The three lowest ³P° levels of Li⁺, with all forces screened at κ = 0.004

Two electrons move in continuous space around a fixed nucleus of charge 3. In atomic units,
H = p₁²/2 + p₂²/2 − 3exp(−0.004r₁)/r₁ − 3exp(−0.004r₂)/r₂ + exp(−0.004r₁₂)/r₁₂.
The ³P° sector has L = 1, odd parity and antisymmetry in the positions of 1 and 2. Its continuum starts at E∞, the screened 1s energy of Li²⁺. Enclose its lowest levels E₁ ≤ E₂ ≤ E₃, relative to the binding energies Bₖ = E∞ − Eₖ, taking the bound on E₄ from a homotopy.

Bounds and the final ranges are rounded outwards (lower ends down, upper ends up), but Ritz values along the path to the nearest. Gaps, shortfalls and margins come from the printed numbers, unless stated otherwise.

The start. Dropping exp(−0.004r₁₂)/r₁₂ leaves H(0), two electrons in −3exp(−0.004r)/r. Counting nodes in interval arithmetic gives −4.48801199 ≤ E∞ ≤ −4.48801198. Every other orbital lies above −1.2, and twice that exceeds E∞, so below E∞ one electron stays in 1s. Screening raises a level by between 0 and 0.012:
orbital | Coulomb | screened ≥ | Coulomb + 0.012
2p | −1.12500 | −1.11305 | −1.11300
3p | −0.50000 | −0.48811 | −0.48800
4p | −0.28125 | −0.26944 | −0.26925
5p | −0.18000 | −0.16830 | −0.16800
6p | −0.12500 | −0.11342 | −0.11300
7p | −0.09184 | −0.08041 | −0.07984
8p | −0.07031 | −0.05905 | −0.05831
9p | −0.05556 | −0.04448 | −0.04356
10p | −0.04500 | −0.03412 | −0.03300
11p | −0.03719 | −0.02653 | −0.02519
12p | −0.03125 | −0.02082 | −0.01925
Adding E∞, the lowest ³P° levels of H(0) are at least −5.6011 (1s2p), −4.9762 (1s3p), −4.7575 (1s4p), −4.6564 (1s5p), −4.6015 (1s6p), −4.5685 (1s7p), −4.5471 (1s8p), −4.5325 (1s9p), −4.5222 (1s10p), −4.5146 (1s11p) and −4.5089 (1s12p).

The homotopy. H(t) = H(0) + t exp(−0.004r₁₂)/r₁₂ increases with t, so a lower bound on a level holds for all later t. Each step picks a t at which level j is still under the known bound ρ on level j + 1, and bounds level j by Temple's inequality, Eⱼ ≥ ⟨H⟩ − σ²/(ρ − ⟨H⟩), for a function of 183 terms with variance σ². It starts from H(0)'s level 8, and rounds each bound down:
t | known | ⟨H(t)⟩ | σ² | new
0.36 | E₈ ≥ −4.5325 | −4.53291 | 1.24e-7 | E₇ ≥ −4.5333
0.7 | E₇ ≥ −4.5333 | −4.53396 | 4.83e-7 | E₆ ≥ −4.5347
1 | E₆ ≥ −4.5347 | −4.53699 | 1.12e-6 | E₅ ≥ −4.5375
1 | E₅ ≥ −4.5375 | −4.56177 | 8.72e-6 | E₄ ≥ −4.5622
So the index falls from 8 to 4, and that level's Ritz value at t = 1 is −4.5621.

The lowest Ritz values along the path, in the homotopy's space of 183 terms:
t | E₁ | E₂ | E₃ | E₄ | E₅
0 | −5.6011 | −4.9761 | −4.7574 | −4.6563 | −4.6014
0.25 | −5.4374 | −4.9015 | −4.7153 | −4.6295 | −4.5830
0.5 | −5.2835 | −4.8323 | −4.6764 | −4.6048 | −4.5661
0.75 | −5.1400 | −4.7686 | −4.6408 | −4.5823 | −4.5507
1 | −5.0078 | −4.7106 | −4.6087 | −4.5621 | −4.5370

Temple and Lehmann. Take the bound on E₄ as ρ = −4.5622. No level lies between E₃ and ρ, so (H − E₃)(H + 4.5622) ≥ 0. Any ψ with ⟨H⟩ < −4.5622 and variance σ² then gives E₃ ≥ ⟨H⟩ − σ²/(−4.5622 − ⟨H⟩). Temple's bound uses the third Rayleigh–Ritz function, and Lehmann's the function that maximizes the right-hand side, among
ψ = [w₂P(Ω) + w₁P(Ω − 2)] exp(−3r₁ − 0.38r₂) + w₂P(Ω − 2) exp(−4.5r₁ − 4.5r₂) − (1 ↔ 2),
where wⱼ = xⱼ + iyⱼ, and each P(n) is any polynomial of degree n in r₁, r₂, r₁₂ (absent for n < 0). The table gives the Ritz upper bound, that function's variance, the two lower bounds, and the gap from Lehmann to Ritz.
Ω | terms | Ritz | σ² | Temple | Lehmann | gap/B₃ | seconds
1 | 4 | −0.23 | 6.99 | – | – | – | 0.03
2 | 12 | −4.593 | 0.00400 | −4.73 | −4.621 | 0.23 | 0.1
3 | 28 | −4.6041 | 0.00793 | −4.80 | −4.6099 | 0.048 | 0.2
4 | 55 | −4.6078 | 0.00472 | −4.72 | −4.6097 | 0.016 | 0.3
5 | 96 | −4.60854 | 0.00124 | −4.636 | −4.60905 | 0.0042 | 1
6 | 154 | −4.60863 | 2.42e-4 | −4.6139 | −4.60890 | 0.0022 | 3
Up to Ω = 1 the Ritz value exceeds −4.5622, so no lower bound is given. Interval arithmetic certifies −4.60890 ≤ E₃ ≤ −4.60863, and the upper bound gives the scale B₃ ≈ 0.1206.

A certificate of 10 terms:
ψ = (1 − 0.993r₂ − 0.0054r₁₂ + 0.251r₂² + 0.00204r₂r₁₂ − 0.0169r₂³ − 0.000157r₂²r₁₂) w₂ exp(−3r₁ − 0.38r₂) + (−1.82r₂ − 1.01r₁ + 0.751r₁₂) w₂ exp(−4.5r₁ − 4.5r₂) − (1 ↔ 2)
has ⟨H⟩ ≈ −4.57832 and σ² ≈ 5.094e-4. Subtracting 5.094e-4/0.01612 gives E₃ ≥ −4.6100, which is 0.011 B₃ short of the upper bound. Refitting without each term in turn, with unrounded coefficients, multiplies the shortfall by 1.5, 2.3, 1.0, 4.0, 1.0, 7.4, 1.0, 1.1, 1.1, 1.1.

Where the slack in E₃ is. By quadrature, each range of the larger distance holds these shares of the Ritz function's probability and variance:
max(r₁, r₂) | probability at Ω = 5 | σ² at Ω = 2 | σ² at Ω = 5
below 0.2 | < 0.1% | 8.1% | 41.0%
0.2 to 1 | 0.8% | 58.2% | 33.9%
1 to 10 | 29.5% | 30.1% | 20.9%
10 to 30 | 69.7% | 3.6% | 3.9%
above 30 | < 0.1% | < 0.1% | 0.3%

Level 2. The lower bound on E₃, rounded down, now serves as ρ = −4.609, with
ψ = [w₂P(Ω) + w₁P(Ω − 2)] exp(−3r₁ − 1.1r₂) + w₂P(Ω − 2) exp(−4.5r₁ − 4.5r₂) − (1 ↔ 2).
Ω | terms | Ritz | σ² | Temple | Lehmann | gap/B₂ | seconds
1 | 4 | −4.55 | 0.144 | – | – | – | 0.03
2 | 12 | −4.684 | 0.0615 | −5.51 | −4.88 | 0.88 | 0.1
3 | 28 | −4.706 | 0.0149 | −4.86 | −4.718 | 0.054 | 0.2
4 | 55 | −4.7100 | 0.00314 | −4.742 | −4.7115 | 0.0067 | 0.4
5 | 96 | −4.71051 | 4.46e-4 | −4.7150 | −4.71065 | 6.3e-4 | 1
6 | 154 | −4.710562 | 4.80e-5 | −4.71104 | −4.710575 | 5.8e-5 | 3
Up to Ω = 1 the Ritz value exceeds −4.609, so no lower bound is given. At Ω = 2, by the unrounded values, Lehmann gives up about 0.0055 in ⟨H⟩ to cut σ² from 0.0615 to 0.0138. So −4.710575 ≤ E₂ ≤ −4.710562, and the upper bound gives the scale B₂ ≈ 0.2226.

A certificate of 9 terms:
ψ = (1 − 0.39r₂ + 0.1r₁₂ + 0.17r₂² − 0.025r₁r₂ + 0.027r₁r₁₂ − 0.018r₁₂² − 0.063r₂³ − 0.00048r₁r₂r₁₂) w₂ exp(−3r₁ − 1.1r₂) − (1 ↔ 2)
has ⟨H⟩ ≈ −4.7035 and σ² ≈ 0.00301. Subtracting 0.00301/0.0945 gives E₂ ≥ −4.736, which is 0.11 B₂ short of the upper bound. Refitted without each term in turn, the shortfall grows by factors of 7.0, 3.1, 2.6, 2.1, 1.1, 1.2, 2.3, 9.6, 1.0.

Uncertified moments of three trial functions for E₂, where a cusp is the mean logarithmic slope of ψ at contact:
function | Ritz, Ω = 2 | Lehmann, Ω = 2 | Ritz, Ω = 6
⟨r₁⟩ = ⟨r₂⟩ | 2.541 | 2.456 | 3.253
⟨r₁₂⟩ | 4.632 | 4.464 | 6.039
⟨1/r₁₂⟩ | 0.2955 | 0.3088 | 0.2243
cusp in r₁ (Kato's value: −3) | −3.012 | −3.001 | −3.000

Level 1. The lower bound on E₂, rounded down, now serves as ρ = −4.711, with
ψ = [w₂P(Ω) + w₁P(Ω − 2)] exp(−3r₁ − 1.7r₂) + w₂P(Ω − 2) exp(−4.5r₁ − 4.5r₂) − (1 ↔ 2).
Ω | terms | Ritz | σ² | Temple | Lehmann | gap/B₁ | seconds
0 | 1 | −4.838 | 0.284 | −7.1 | −7.1 | 4.4 | 0.02
1 | 4 | −4.979 | 0.0678 | −5.24 | −5.10 | 0.23 | 0.02
2 | 12 | −5.0047 | 0.0195 | −5.072 | −5.0122 | 0.014 | 0.1
3 | 28 | −5.00749 | 0.00291 | −5.0174 | −5.00830 | 0.0016 | 0.2
4 | 55 | −5.007747 | 2.562e-4 | −5.00862 | −5.007832 | 1.6e-4 | 0.5
5 | 96 | −5.007763 | 2.30e-5 | −5.007841 | −5.007775 | 2.3e-5 | 2
6 | 154 | −5.0077641 | 1.52e-6 | −5.0077693 | −5.0077654 | 2.5e-6 | 4
At Ω = 2, by the unrounded values, Lehmann gives up about 0.0039 in ⟨H⟩ to cut σ² from 0.0195 to 0.00326. So −5.0077654 ≤ E₁ ≤ −5.0077641, and the upper bound gives the scale B₁ ≈ 0.5198.

A certificate of 8 terms:
ψ = (1 + 0.44r₂ + 0.21r₁₂ − 0.12r₁r₂ + 0.13r₁r₁₂ − 0.03r₁₂² + 0.12r₂³) w₂ exp(−3r₁ − 1.7r₂) + (0.011r₁₂) w₁ exp(−3r₁ − 1.7r₂) − (1 ↔ 2)
has ⟨H⟩ ≈ −5.00693 and σ² ≈ 0.00172. Subtracting 0.00172/0.29593 gives E₁ ≥ −5.0128, which is 0.0097 B₁ short of the upper bound. Refitted without each term in turn, the shortfall grows by factors of 48, 12, 5.7, 2.5, 2.5, 1.9, 19, 1.1.

What mattered for E₁. With the space at Ω = 5 restricted in one way at a time, the unrounded bounds lie this far from the unrounded Ritz value at Ω = 6, in units of B₁:
restriction | terms | Ritz above | Lehmann below
full space | 96 | 1.9e-6 | 1.9e-5
without exp(−4.5r₁ − 4.5r₂) | 76 | 7.5e-6 | 7.1e-5
no r₁₂ in P | 41 | 0.0027 | 0.052
even powers of r₁₂ in P | 60 | 1.7e-4 | 0.016
P linear in r₁₂ | 68 | 2.7e-5 | 0.0019
P quadratic in r₁₂ | 84 | 2.5e-6 | 9.5e-5
only the factor w₂ | 76 | 2.6e-6 | 2.7e-5

What the starting level buys:
start at t = 0 | steps in t | E₄ ≥ | margin over E₃'s upper bound, in B₃
E₄ ≥ −4.6564 | none | −4.6564 | too low
E₅ ≥ −4.6015 | 0.525 | −4.6035 | 0.043
E₆ ≥ −4.5685 | 0.45, 0.885 | −4.5726 | 0.30
E₇ ≥ −4.5471 | 0.4, 0.78, 1 | −4.5623 | 0.38
E₈ ≥ −4.5325 | 0.36, 0.7, 1, 1 | −4.5622 | 0.38
E₉ ≥ −4.5222 | 0.33, 0.635, 0.93, 1, 1 | −4.5622 | 0.38
E₁₀ ≥ −4.5146 | 0.305, 0.585, 0.85, 1, 1, 1 | −4.5622 | 0.38
E₁₁ ≥ −4.5089 | 0.28, 0.545, 0.79, 1, 1, 1, 1 | −4.5622 | 0.38

What follows. One unit of energy is about 27.211 eV, and the approximate values come from the lower ends. The last 2 columns show how far each lower bound falls short of the best upper one, divided by that level's scale.
k | Bₖ | ≈ Bₖ in eV | H(0) | Lehmann
1 | 0.5197521 to 0.5197535 | 14.1 | 1.1 | 2.5e-6
2 | 0.222550 to 0.222564 | 6.06 | 1.2 | 5.8e-5
3 | 0.12061 to 0.12089 | 3.28 | 1.2 | 0.0022
The fourth ³P° level is bound by at most 0.075.